Closed walks for free fermions on an infinite decorated chain of five sites per cell

Each site has one fermion mode, and the number of particles is free. H is the sum of h over all shifts of the site numbers by multiples of 5. Enclose the ground-state energy per cell, e₀, for
  (a) h = (−2c₁†c₃ − c₁†c₅ + c₁†c₇ − 2c₂†c₃ + c₂†c₆ − c₃†c₉ + c₄†c₅ − 2c₄†c₁₀ + c₅†c₁₀ + h.c.) + c₁†c₁ − c₂†c₂ + c₃†c₃ − c₄†c₄ + c₅†c₅
  (b) h = (−c₁†c₃ − c₁†c₅ − c₁†c₇ − c₂†c₃ − c₂†c₆ − c₃†c₉ − c₄†c₅ − c₄†c₁₀ − c₅†c₁₀ + h.c.)
  (c) h = (c₁†c₃ − 2c₁†c₅ − 2c₁†c₇ − c₂†c₃ − c₂†c₆ − c₃†c₉ − 2c₄†c₅ − c₄†c₁₀ + c₅†c₁₀ + h.c.)

Bounds, including intermediate ones, are rounded outwards (lower ones down, upper ones up). Percentages come from the rounded numbers as printed.

(a) Let T be the one-particle matrix, with traces per cell. Filling its negative levels gives e₀ = (tr T − S)/2, with S = tr |T|. S is bounded through the traces of powers of T, which are sums over closed walks. Here tr T = 1. Applied to each site's unit vector, T, T² and T³ give the nonzero amplitudes (with × marking repeats)
  site 1: {−2, −1, 1 ×3}, {−4, −2 ×3, −1 ×3, 1 ×2, 2 ×2, 4, 8}, {−30, −17, −6, −4, −2 ×3, −1 ×2, 1 ×7, 2 ×2, 3, 4, 9 ×2, 13 ×2, 18}
  site 2: {−2, −1, 1 ×2}, {−2 ×2, −1 ×2, 1 ×2, 2, 4, 7}, {−24, −7, −6, −5, −3, −2 ×4, −1 ×5, 1 ×3, 2 ×2, 4 ×2, 8 ×2, 13 ×2}
  site 3: {−2 ×2, −1, 1}, {−4, −2 ×4, −1, 2 ×2, 10}, {−30, −24, −15, −4 ×2, −2 ×6, −1, 1, 2 ×2, 4 ×2, 5 ×2, 8 ×2, 18}
  site 4: {−2, −1 ×2, 1}, {−2 ×4, −1, 1 ×2, 2 ×3, 7}, {−21, −15, −11, −5, −4, −3, −2 ×3, −1, 1 ×3, 2 ×5, 3 ×2, 4 ×2, 7 ×2, 12}
  site 5: {−2, −1, 1 ×4}, {−2 ×3, −1 ×5, 1 ×4, 2 ×2, 9}, {−21, −17, −6 ×2, −5 ×2, −2 ×2, −1 ×5, 1 ×6, 2, 3, 4, 5 ×2, 7, 12, 16 ×2}
Their squared norms add up to tr T² = 8 + 7 + 10 + 7 + 9 = 41, tr T⁴ = 121 + 81 + 141 + 80 + 110 = 533 and tr T⁶ = 2119 + 1225 + 2301 + 1165 + 1655 = 8465. By Hölder's inequality, √((tr T²)³/tr T⁴) ≤ S ≤ √(n tr T²) for n sites. That is √(41³/533) ≤ S ≤ √(5·41), or 11.3713 ≤ S ≤ 14.3179.

By the rows' sums of absolute values, every level has a size x between 0 and 7. Sum over the levels a polynomial that is nonnegative there, and whose only odd power is x:
  (2x − 5)²(7 − x)(x + 12) = −4x⁴ + 411x² − 1805x + 2100, so S ≤ (−4·533 + 411·41 + 2100·5)/1805 ≤ 13.9718
  (x² − 6x + 8)²(x² + 12x + 44) = x⁶ − 48x⁴ + 1200x² − 3456x + 2816, so S ≤ (8465 − 48·533 + 1200·41 + 2816·5)/3456 = 5129/384 ≤ 13.3568
Finally, e₀ = (1 − S)/2.

Hence −6.1784 ≤ e₀ ≤ −5.1856, a gap of 17% of the upper bound's depth below the spectrum's mean (at 1/2). A grid of wavevectors gives −5.977 (uncertified).

(b) Here tr T = 0. Applied to each site's unit vector, T, T² and T³ give the nonzero amplitudes
  site 1: {−1 ×4}, {1 ×10, 4}, {−8, −6 ×3, −3 ×3, −2 ×4, −1 ×9}
  site 2: {−1 ×3}, {1 ×8, 3}, {−6 ×2, −5, −3, −2 ×4, −1 ×10}
  site 3: {−1 ×3}, {1 ×7, 3}, {−6, −5 ×2, −3, −2 ×5, −1 ×9}
  site 4: {−1 ×3}, {1 ×10, 3}, {−7 ×2, −5, −3, −2 ×7, −1 ×14}
  site 5: {−1 ×5}, {1 ×15, 5}, {−9 ×2, −8, −7 ×2, −4, −3 ×4, −2 ×7, −1 ×10}
So tr T² = 4 + 3 + 3 + 3 + 5 = 18, tr T⁴ = 26 + 17 + 16 + 19 + 40 = 118 and tr T⁶ = 224 + 132 + 124 + 174 + 414 = 1068. By Hölder's inequality, √(18³/118) ≤ S ≤ √(5·18), or 7.0302 ≤ S ≤ 9.4869.

Now x ≤ 5:
  (x − 2)²(5 − x)(x + 9) = −x⁴ + 57x² − 196x + 180, so S ≤ (−118 + 57·18 + 180·5)/196 = 452/49 ≤ 9.2245
  (x² − 5x + 5)²(x² + 10x + 30) = x⁶ − 35x⁴ + 575x² − 1250x + 750, so S ≤ (1068 − 35·118 + 575·18 + 750·5)/1250 = 8.8304
  x(2x − 5)²(5 − x)(8x² + 80x + 225) = −32x⁶ + 1300x⁴ − 18125x² + 28125x, so S ≥ (32·1068 − 1300·118 + 18125·18)/28125 ≥ 7.3609
Finally, e₀ = −S/2.

Hence −4.4152 ≤ e₀ ≤ −3.6804, a gap of 20% of the upper bound's depth below the spectrum's mean (at 0). A grid of wavevectors gives −4.156.

(c) Here tr T = 0. Applied to each site's unit vector, T, T² and T³ give the nonzero amplitudes
  site 1: {−2 ×2, −1, 1}, {−2 ×2, −1 ×2, 1, 2 ×4, 4, 10}, {−34, −24, −15, −6, −5, −4 ×3, −2 ×3, 1, 2 ×2, 4 ×2, 7 ×2, 12}
  site 2: {−2, −1 ×2}, {−2, −1 ×2, 1, 2 ×3, 4, 6}, {−24, −15, −8 ×2, −4 ×3, −2 ×4, 1 ×2, 3 ×2, 4, 8}
  site 3: {−1 ×2, 1}, {−2 ×2, −1, 1 ×2, 2 ×2, 3}, {−8 ×2, −6, −4, −3, −2 ×3, 1, 2 ×5, 3 ×2, 12}
  site 4: {−2, −1 ×2}, {−2 ×2, −1 ×3, 1, 2 ×3, 4, 6}, {−26, −16, −8 ×2, −4 ×3, −3, −2 ×3, −1, 1 ×2, 2 ×5, 4 ×3, 5 ×2}
  site 5: {−2 ×2, −1, 1 ×2}, {−2 ×5, −1 ×2, 1 ×3, 2 ×4, 4, 11}, {−34, −26, −16, −6 ×2, −5, −4 ×2, −3 ×2, −2 ×3, −1, 1 ×4, 2 ×2, 4 ×3, 8 ×2, 21 ×2}
So tr T² = 10 + 6 + 3 + 6 + 11 = 36, tr T⁴ = 143 + 71 + 28 + 76 + 178 = 496 and tr T⁶ = 2361 + 1093 + 384 + 1250 + 3318 = 8406. By Hölder's inequality, √(36³/496) ≤ S ≤ √(5·36), or 9.6986 ≤ S ≤ 13.4165.

Now x ≤ 7:
  (2x − 5)²(7 − x)(x + 12) = −4x⁴ + 411x² − 1805x + 2100, so S ≤ (−4·496 + 411·36 + 2100·5)/1805 ≤ 12.9153
  (x² − 6x + 7)²(x² + 12x + 43) = x⁶ − 51x⁴ + 1191x² − 3024x + 2107, so S ≤ (8406 − 51·496 + 1191·36 + 2107·5)/3024 ≤ 12.0771
Finally, e₀ = −S/2.

Hence −6.0386 ≤ e₀ ≤ −4.8493, a gap of 25% of the upper bound's depth below the spectrum's mean (at 0). A grid of wavevectors gives −5.739.